Is there a bond in the 9lπ state of LiH³⁺?

An electron in ℝ³ has H = −½Δ − 3/r_A − 1/r_B in atomic units, with A and B fixed R apart. In ξ = (r_A+r_B)/R and η = (r_B−r_A)/R, the level that becomes 9l in the united atom, 9lπ, has axial angular momentum m = 1, no node in ξ and 7 nodes in η. With its energy E(R), does W = E + 3/R have a well, or dip under its limit at infinite R?

Bounds are rounded outwards (lower ones down, upper ones up), with the well's depth rounded down and distances after "good to" up. The percentage comes from the printed numbers.

The levels 2pπ, 3dπ, … differ only in η nodes and never cross. At large R the first 7 go to A's n = 2 to 7 and B's n = 2, so 9lπ ends at −9/128 on A, with n = 8 and parabolic numbers n₁ = 0, n₂ = 6. There W ≈ −9/128 + 2/R − 24/R² − 544/R³ (uncertified), which repels at long range through the charges 1 and 2 of the fragments.

With E = −2p²/R², 2r_Ar_B(H−E) is the sum of X = −∂(ξ²−1)∂ + 1/(ξ²−1) + p²(ξ²−1) − 4Rξ on ξ > 1 and Y = −∂(1−η²)∂ + 1/(1−η²) + p²(1−η²) − 2Rη on |η| < 1. X's lowest eigenvalue α and Y's eighth β grow with p and cancel at the level, so 9lπ lies above a trial energy exactly when α + β > 0 there. On Laguerre and Legendre series, X and Y are diagonal plus a sum of squares. Dropping the squares beyond a cut gives exact floors under α and β, and zeroing the coefficients beyond it gives ceilings.
An uncertified scan of the curve suggests three distances, and their energies the trial value W = −0.0602, where p² = 1.5R + 0.0301R²:
R = 40, p² ≈ 108.16: α ≥ −135 and β ≥ 139, so α + β ≥ 4.
R = 50, p² ≈ 150.25: α ≤ −167.56 and β ≤ 167.31, so α + β ≤ −0.25.
R = 60, p² ≈ 198.36: α ≥ −200.9 and β ≥ 201.0, so α + β ≥ 0.1.
So W is under −0.0602 at 50 but above it at 40 and 60, and has a minimum between. Shorter cuts at N Laguerre and L Legendre terms show how many that takes:
N | L | W(40) ≥ | W(50) ≤ | W(60) ≥ | well? | time
2 | 11 | −0.08857 | −0.04676 | −0.24057 | undecided | 6 ms
2 | 13 | −0.07285 | −0.05412 | −0.12606 | undecided | 6 ms
2 | 15 | −0.06154 | −0.05859 | −0.10280 | undecided | 7 ms
3 | 17 | −0.05339 | −0.06023 | −0.06011 | yes | 7 ms
3 | 19 | −0.05323 | −0.06045 | −0.06008 | yes | 7 ms
4 | 21 | −0.05313 | −0.06047 | −0.06003 | yes | 8 ms

Closer triples narrow it. W(54) is at least 4.8×10⁻⁵ under W(52) and 0.00021 under W(56). W(53.2) is at least 2.6×10⁻⁶ under W(53) and 5.9×10⁻⁷ under W(53.4). W(53.26) is at least 2.0×10⁻⁸ under W(53.24) and 1.1×10⁻⁸ under W(53.28). So a minimum lies within 0.02 of 53.26, where W ≤ −0.06094.

Here are more enclosures along 9lπ. The kinetic energy T, and W's slope, which the virial theorem gives as −(W+T)/R from unrounded values, are uncertified.
R | E | W + 9/128 | T | slope
32 | [−0.1292, −0.1291] | [0.0348, 0.0350] | 0.143 | −0.0034
43 | [−0.1262, −0.1261] | [0.0138, 0.0140] | 0.0954 | −0.00091
54 | [−0.1165, −0.1164] | [0.0093, 0.0095] | 0.0580 | 5.5×10⁻⁵
67 | [−0.1038, −0.1037] | [0.0112, 0.0114] | 0.0508 | 0.00012
85 | [−0.0929, −0.0928] | [0.0127, 0.0129] | 0.0532 | 5.1×10⁻⁵
127 | [−0.0801, −0.0800] | [0.0138, 0.0140] | 0.0546 | 1.4×10⁻⁵

To cover the gaps between these points, note that the product RE falls as R grows, with slope −T. So a floor under E at R keeps W ≥ −0.065 inwards as far as (RE + 3)/(−0.065):
E(127) ≥ −0.0801 gives RW ≥ −7.1727, good to 111.
E(111) ≥ −0.0838 gives RW ≥ −6.3018, good to 97.
E(97) ≥ −0.088 gives RW ≥ −5.536, good to 86.
E(86) ≥ −0.0924 gives RW ≥ −4.9464, good to 76.1.
E(76.1) ≥ −0.0976 gives RW ≥ −4.42736, good to 68.2.
E(68.2) ≥ −0.1029 gives RW ≥ −4.01778, good to 61.9.
E(61.9) ≥ −0.1082 gives RW ≥ −3.69758, good to 56.9.
E(56.9) ≥ −0.1133 gives RW ≥ −3.44677, good to 53.1.
E(53.1) ≥ −0.1175 gives RW ≥ −3.23925, good to 49.9.
E(49.9) ≥ −0.1206 gives RW ≥ −3.01794, good to 46.5.
E(46.5) ≥ −0.1235 gives RW ≥ −2.74275, good to 42.2.
E(42.2) ≥ −0.1268 gives RW ≥ −2.35096, good to 36.2.
E(36.2) ≥ −0.13 gives RW ≥ −1.706, good to 26.3.
E(26.3) ≥ −0.124 gives RW ≥ −0.2612, good to 5.
E(5) ≥ −0.0995 gives RW ≥ 2.5025, good to 0.
That is 15 steps. W ≥ −0.0617 takes 33 steps (0.4 s). W ≥ −0.06105 takes 74 steps (0.7 s).

So the least W for R ≤ 127 is in [−0.06105, −0.06094], a gap of 2.4% of the depth 0.00453 that comes next. Leaving the well outwards costs at least 0.00453 hartree, as W(127) ≥ −0.05641. Its bottom is at least 0.0092 above −9/128, so this well is only metastable.